A particle in a wavy disc with the harmonics 1, 4 and 5

A hard wall follows (0.6ρ cos t, ρ sin t), with ρ = 1 + 0.15 cos t − 0.1 cos 4t + 0.05 cos 5t. Bound the lowest eigenvalue λ of the continuum −∇² inside.

Bounds, including those on the sums u and v, are rounded outwards (lower ones down, upper ones up). Percentages come from the printed bounds.

The area is 0.6105π, so Faber–Krahn gives λ ≥ 9.472. In polar coordinates, these two sums solve −∇²ψ = k²ψ exactly, for k = 3.25 and 3.48:

u = J₀(3.25r) + 0.42 J₁(3.25r) cos θ − 0.94 J₂(3.25r) cos 2θ + 0.22 J₃(3.25r) cos 3θ − 1.4 J₄(3.25r) cos 4θ + 3.2 J₅(3.25r) cos 5θ
v = J₀(3.48r) + 0.57 J₁(3.48r) cos θ − 0.89 J₂(3.48r) cos 2θ + 0.25 J₃(3.48r) cos 3θ − 1.3 J₄(3.48r) cos 4θ + 1.8 J₅(3.48r) cos 5θ

Along the part of the wall that symmetry doesn't repeat, with each term rounded to three decimals and left out if that gives zero:

t | r, θ | u on the wall | v on the wall
0° | 0.660, 0.0° | 0.141 + 0.237 − 0.361 + 0.034 − 0.061 + 0.031 = 0.021 | 0.057 + 0.308 − 0.368 + 0.045 − 0.072 + 0.024 = −0.006
15° | 0.703, 24.1° | 0.064 + 0.208 − 0.258 + 0.012 + 0.008 − 0.021 = 0.013 | −0.022 + 0.265 − 0.260 + 0.016 + 0.010 − 0.016 = −0.007
30° | 0.820, 43.9° | −0.126 + 0.137 − 0.017 − 0.036 + 0.127 − 0.064 = 0.021 | −0.206 + 0.161 − 0.016 − 0.047 + 0.147 − 0.048 = −0.009
45° | 0.965, 59.0° | −0.303 + 0.062 + 0.215 − 0.073 + 0.118 + 0.071 = 0.090 | −0.357 + 0.057 + 0.198 − 0.092 + 0.133 + 0.052 = −0.009
60° | 1.054, 70.9° | −0.369 + 0.023 + 0.345 − 0.070 − 0.063 + 0.235 = 0.101 | −0.397 + 0.013 + 0.303 − 0.085 − 0.070 + 0.172 = −0.064
75° | 1.015, 80.9° | −0.344 + 0.015 + 0.427 − 0.036 − 0.196 + 0.145 = 0.011 | −0.384 + 0.011 + 0.384 − 0.045 − 0.218 + 0.107 = −0.145
90° | 0.900, 90.0° | −0.234 + 0.455 − 0.171 = 0.050 | −0.301 + 0.432 − 0.195 = −0.064
105° | 0.844, 99.1° | −0.161 − 0.029 + 0.423 + 0.027 − 0.112 − 0.067 = 0.081 | −0.238 − 0.033 + 0.410 + 0.034 − 0.129 − 0.051 = −0.007
120° | 0.871, 109.1° | −0.197 − 0.055 + 0.354 + 0.052 − 0.036 − 0.107 = 0.011 | −0.270 − 0.061 + 0.340 + 0.066 − 0.042 − 0.080 = −0.047
135° | 0.849, 121.0° | −0.168 − 0.091 + 0.210 + 0.058 + 0.079 − 0.041 = 0.047 | −0.244 − 0.104 + 0.203 + 0.075 + 0.091 − 0.031 = −0.010
150° | 0.695, 136.1° | 0.078 − 0.166 − 0.015 + 0.025 + 0.073 + 0.030 = 0.025 | −0.007 − 0.212 − 0.015 + 0.033 + 0.085 + 0.023 = −0.093
165° | 0.503, 155.9° | 0.436 − 0.220 − 0.167 − 0.005 + 0.002 + 0.004 = 0.050 | 0.369 − 0.302 − 0.175 − 0.007 + 0.003 + 0.003 = −0.109
180° | 0.420, 180.0° | 0.586 − 0.225 − 0.187 − 0.010 − 0.012 − 0.004 = 0.148 | 0.533 − 0.315 − 0.198 − 0.014 − 0.014 − 0.003 = −0.011

A fine grid with a bound on the second derivative proves u ≥ 0.0058 and v ≤ −0.0054 on the whole wall. As v(0) = 1, a nodal domain of v lies inside, so λ ≤ 3.48² = 12.1104. If u were negative somewhere inside, that nodal domain would have the level 3.25², and so by Faber–Krahn an area of at least 0.5475π. For r ≤ 0.3, |Jₘ(x)| ≤ (x/2)ᵐ/m! gives u ≥ J₀(0.975) − 0.325 > 0. The remaining area 0.5205π is too small. So u is positive, and by Barta λ ≥ 3.25² = 10.5625. Linear programs for the coefficients, which must leave a margin for the gaps in the grid, give:

highest order | lower | upper | gap/upper | time
0 | 5.17 | none found | – | 0.2 s
1 | 5.8 | 19.0 | 69% | 0.5 s
2 | 9.6 | 13.5 | 29% | 0.3 s
4 | 9.8 | 12.7 | 23% | 0.6 s
7 | 10.87 | 11.82 | 8.0% | 0.7 s
11 | 11.13 | 11.60 | 4.1% | 1.0 s
17 | 11.18 | 11.56 | 3.3% | 1.5 s

The best lower bound, 11.18, beats Faber–Krahn by 18%.